Temple and Lehmann bounds for a three-quarter-power potential for bottom–charm mesons in the d wave

In the continuum in three dimensions, H = −0.4∇² + V(r), in GeV and GeV⁻¹, for a reduced mass of 1.25, with V(r) = −0.6/r^(3/4) + 0.3r^(3/4). Bound the lowest level E with ℓ = 2, using N-term polynomials in r times r³ e^(−r) or in r² times r³ e^(−0.125r²) as reduced radial functions. Errors are relative to the kinetic energy.

Bounds are rounded outwards (lower ones down, upper ones up), and Temple's parameter ρ is rounded down. Errors and the gap come from the printed numbers.

Temple's bound, E ≥ ⟨H⟩ − σ²/(ρ − ⟨H⟩) with σ² = ⟨H²⟩ − ⟨H⟩², follows from (H − E)(H − ρ) ≥ 0. It needs a ρ above ⟨H⟩ and no higher than the rest of this sector's spectrum. Interval arithmetic shows V + 2.4/r² ≥ 1.6832 + 0.041742336/sinh²(0.16r) − 1.472 sech²(0.16r). That Pöschl–Teller potential, a constant plus 0.4[α²s(s − 1)/sinh²(αr) − α²b(b + 1) sech²(αr)] with α = 0.16, s = 2.58 and b = 11.5, adds 0.4[−α²(b − s − 2n)²] to that constant for n nodes. It therefore has its second level at 1.6832 + 0.4[−(0.16·6.92)²] ≈ 1.1928, so take ρ = 1.19. For reference, node counting gives 0.88214428 < E < 0.88214429, with a kinetic energy near 0.378. The tables give the N-term Ritz upper bound, that state's variance and Temple bound, and Lehmann's lower bound. Brackets give errors from the middle of the node count's interval.

For u = r³ e^(−r), Hu/u = 2.4/r − 0.6/r^(3/4) − 0.4 + 0.3r^(3/4). ⟨1/r⟩ = 1/3 ≈ 0.333333333, ⟨1/r^(3/4)⟩ ≈ 0.431802557 and ⟨r^(3/4)⟩ ≈ 2.52526700, so ⟨H⟩ ≈ 0.89849857. The square is 5.76/r² − 2.88/r^(7/4) + 0.36/r^(3/2) − 1.92/r + 0.48/r^(3/4) + 1.44/r^(1/4) − 0.2 − 0.24r^(3/4) + 0.09r^(3/2), so ⟨H²⟩ ≈ 0.7680000 − 0.4737491 + 0.0740239 − 0.6400000 + 0.2072652 + 1.0774473 − 0.2000000 − 0.6060641 + 0.6202390 ≈ 0.8271622 and σ² ≈ 0.019863. Temple subtracts 0.019863/0.29150 ≈ 0.06814.
With u normalized and ru added, the matrices of 1, H and H² are S ≈ [[1, 3.5], [3.5, 14]], H ≈ [[0.898499, 3.12599], [3.12599, 13.1084]] and G ≈ [[0.827162, 2.80053], [2.80053, 12.5175]]. From the unrounded entries, Ritz's equation is λ² − 2.17455λ + 1.14633 ≈ 0. Lehmann's bound, the best Temple bound in the span, is the root below ρ of det(G − ρH − λ(H − ρS)), here λ² − 3.44823λ + 2.24631 ≈ 0.
N | Ritz | its σ² | its Temple bound | Lehmann
1 | 0.899 (4.5%) | 0.0199 | 0.830 (14%) | 0.830 (14%)
2 | 0.898 (4.2%) | 0.0167 | 0.840 (11%) | 0.871 (2.9%)
3 | 0.88387 (0.46%) | 0.00140 | 0.8792 (0.78%) | 0.8808 (0.36%)
4 | 0.88255 (0.11%) | 0.00129 | 0.8783 (1.0%) | 0.8808 (0.36%)
6 | 0.882169 (0.0065%) | 0.0000353 | 0.882054 (0.024%) | 0.882083 (0.016%)
8 | 0.8821479 (0.00096%) | 0.00001627 | 0.882095 (0.013%) | 0.882122 (0.0059%)
At N = 8 (0.1 s), the Ritz state's innermost 1% of probability carries 70% of σ², and its outermost 1% carries 14%. The node count's ρ = 1.203 would take Lehmann's bound to 0.8821417 (0.00068%).

For u = r³ e^(−0.125r²), Hu/u = −0.6/r^(3/4) + 0.7 + 0.3r^(3/4) − 0.025r². ⟨1/r^(3/4)⟩ ≈ 0.4028051, ⟨r^(3/4)⟩ ≈ 2.600947 and ⟨r²⟩ = 14, so ⟨H⟩ ≈ 0.888601. The square is 0.36/r^(3/2) − 0.84/r^(3/4) + 0.13 + 0.42r^(3/4) + 0.03r^(5/4) + 0.09r^(3/2) − 0.035r² − 0.015r^(11/4) + 0.000625r⁴, so ⟨H²⟩ ≈ 0.0615977 − 0.3383563 + 0.1300000 + 1.0923975 + 0.1510519 + 0.6346120 − 0.4900000 − 0.6047201 + 0.1575000 ≈ 0.794083 and σ² ≈ 0.004471. Temple subtracts 0.004471/0.3014 ≈ 0.01483.
Adding r²u gives S ≈ [[1, 14], [14, 252]], H ≈ [[0.888601, 12.5734], [12.5734, 246.194]] and G ≈ [[0.794083, 11.3872], [11.3872, 247.075]]. From the unrounded entries, Ritz's equation is λ² − 2.108338λ + 1.083544 ≈ 0. Lehmann's is λ² − 2.40404λ + 1.33714 ≈ 0.
N | Ritz | its σ² | its Temple bound | Lehmann
1 | 0.88861 (1.7%) | 0.00447 | 0.8737 (2.2%) | 0.8737 (2.2%)
2 | 0.88766 (1.5%) | 0.00432 | 0.8733 (2.3%) | 0.8738 (2.2%)
3 | 0.88327 (0.30%) | 0.00156 | 0.8781 (1.1%) | 0.8800 (0.57%)
4 | 0.88277 (0.17%) | 0.00106 | 0.8793 (0.75%) | 0.8800 (0.57%)
6 | 0.88230 (0.041%) | 0.000392 | 0.8810 (0.30%) | 0.88122 (0.24%)
8 | 0.882195 (0.013%) | 0.000184 | 0.88159 (0.15%) | 0.88165 (0.13%)
At N = 8 (0.1 s), the Ritz state's innermost 1% of probability carries 61% of σ², and its outermost 1% carries 7%.

With ρ = 1.19, the tables give at best 0.882122 ≤ E ≤ 0.8821479, a gap of 0.0069%.